Exactly solvable pieces for the mixed-spin (5/2, 1) Heisenberg model on the pendant-spin simple cubic lattice, J = (1, 1)

Spins 5/2 (A sites) and 1 (B sites) sit on the infinite simple cubic lattice with one extra site hanging from every site. Its 3D cell has two sites (A, B), and A(1,0,0) is A shifted by (1,0,0) cells. Each cell's four bonds form two symmetry classes:
class 1, J₁ = 1: A–A(1,0,0), A–A(0,1,0), A–A(0,0,1) (making a connected net)
class 2, J₂ = 1: A–B (to the pendant sites, making dimers)
H = Σ J Sᵢ·Sⱼ counts each bond once, with ħ = 1. Bound the ground-state energy per site, e.

Decimal bounds are rounded outwards (lower ones down, upper ones up). Gaps and percentages come from the printed numbers.

Let cₖ be the mean of ⟨S·S⟩ over class k. The classes have 3/2 and 1/2 bonds per site, so e = (3/2)c₁ + (1/2)c₂. An operator inequality on a small piece, averaged over its symmetry copies, constrains c₁ and c₂ in any state. Minimizing e under such constraints gives a lower bound. A piece's sites are numbered as listed, and a sum of spins shares its letter with its quantum number.

Single bonds allow −35/4 ≤ c₁ ≤ 25/4 for spins 5/2 and 5/2 and −7/2 ≤ c₂ ≤ 5/2 for spins 1 and 5/2, so e ≥ −119/8, with the optimum c = (−35/4, −7/2).

Stars.
(a) On the seven-arm star {A, B, A(1,0,0), A(−1,0,0), A(0,1,0), A(0,−1,0), A(0,0,1), A(0,0,−1)}, K = S₂+…+S₈ and T = S₁+K give S₁·K = (1/2)T(T+1) − (1/2)K(K+1) − 35/8, with minimum −85/2 at (K, T) = (16, 27/2) (next −40 at (15, 25/2), then −75/2 at (14, 23/2)). Its bonds 1–3, 1–4, 1–5, 1–6, 1–7, 1–8 (class 1) and 1–2 (class 2) give 6c₁ + c₂ ≥ −85/2, which the last optimum's −56 violates.
By c₂ ≥ −7/2 and (a), e = (1/4)c₂ + (1/4)(6c₁ + c₂) ≥ −7/8 − 85/8 = −23/2, now at c = (−13/2, −7/2).

Complete multipartite pieces.
(b) On the square {A, A(1,1,0), A(1,0,0), A(0,1,0)} (opposite corners first), K = S₁+S₂, L = S₃+S₄ and T = K+L give K·L = (1/2)T(T+1) − (1/2)L(L+1) − (1/2)K(K+1), with minimum −30 at (K, L, T) = (5, 5, 0) (next −29 at (5, 5, 1)). Its four bonds of class 1 give 4c₁ ≥ −30, which the last optimum's −26 satisfies.
They gain nothing, as c = (−13/2, −7/2) still satisfies the one inequality kept for these pieces.

Trial states give upper bounds.
Put B down and A up, reversing with each step along the first, second or third axis. Then 3 of 3 and 1 of 1 bonds are antiparallel, so c = (−25/4, −5/2) and e ≤ −85/8 = −10.625.
On each antiparallel bond, with i up and j down, now apply exp(−2iθ SˣᵢSʸⱼ), and write s = sin θ, u = cos θ. These gates commute, and a partner of spin S shortens a site's mean spin by u^(2S). Summing 2S over a site's partners gives m = 32 (A) and 5 (B). With g = uᵐ⁻¹, a gated bond's ⟨S·S⟩ is multiplied by gᵢgⱼ + s(gᵢ + gⱼ):
  c₁ = −(25/4)u⁶² − (25/2)su³¹
  c₂ = −(5/2)u³⁵ − (5/2)su⁴ − (5/2)su³¹
At s = 0.03, c ≈ (−6.4478, −2.6097) and e ≤ −10.9765.

Each row keeps the pieces above it, except in the last column. Gaps run from the exact fractions above to the −10.9765 of the gated state, relative to its magnitude.
pieces added | inequalities kept for these pieces (the strongest for each left side) | e ≥ | gap | e ≥ from these and single bonds
single bonds | 4 | −14.8750 | 36% | −14.8750
stars | 5 | −11.5000 | 4.8% | −11.5000
complete multipartite pieces | 1 | −11.5000 | 4.8% | −13.0000
The last column also rests on:
  for complete multipartite pieces, e = (1/2)c₂ + (3/8)(4c₁) ≥ −7/4 − 45/4 = −13
Of the inequalities kept in all rows together, four aren't printed above, as no bound in the table needs them.

So −11.5000 ≤ e ≤ −10.9765. The gated state leaves slack 0.8903 in c₂ ≥ −7/2 and 1.2035 in (a). Multiplied by 1/4 and 1/4, that is 43% and 57% of the gap of 0.5235. With e ≤ −10.9765, the inequalities above force −6.849 ≤ c₁ ≤ −6.151; c₂ ≤ −1.406.

Varying J₂ alone also uses:
  6c₁ ≥ −40, from equal weights on the six-arm star {A, A(1,0,0), A(−1,0,0), A(0,1,0), A(0,−1,0), A(0,0,1), A(0,0,−1)}
The bound is then a broken line:
J₂ | optimal c | e ≥
0 to 1/2 | (−20/3, −5/2) | −10 − (5/4)J₂
1/2 to 2 | (−13/2, −7/2) | −39/4 − (7/4)J₂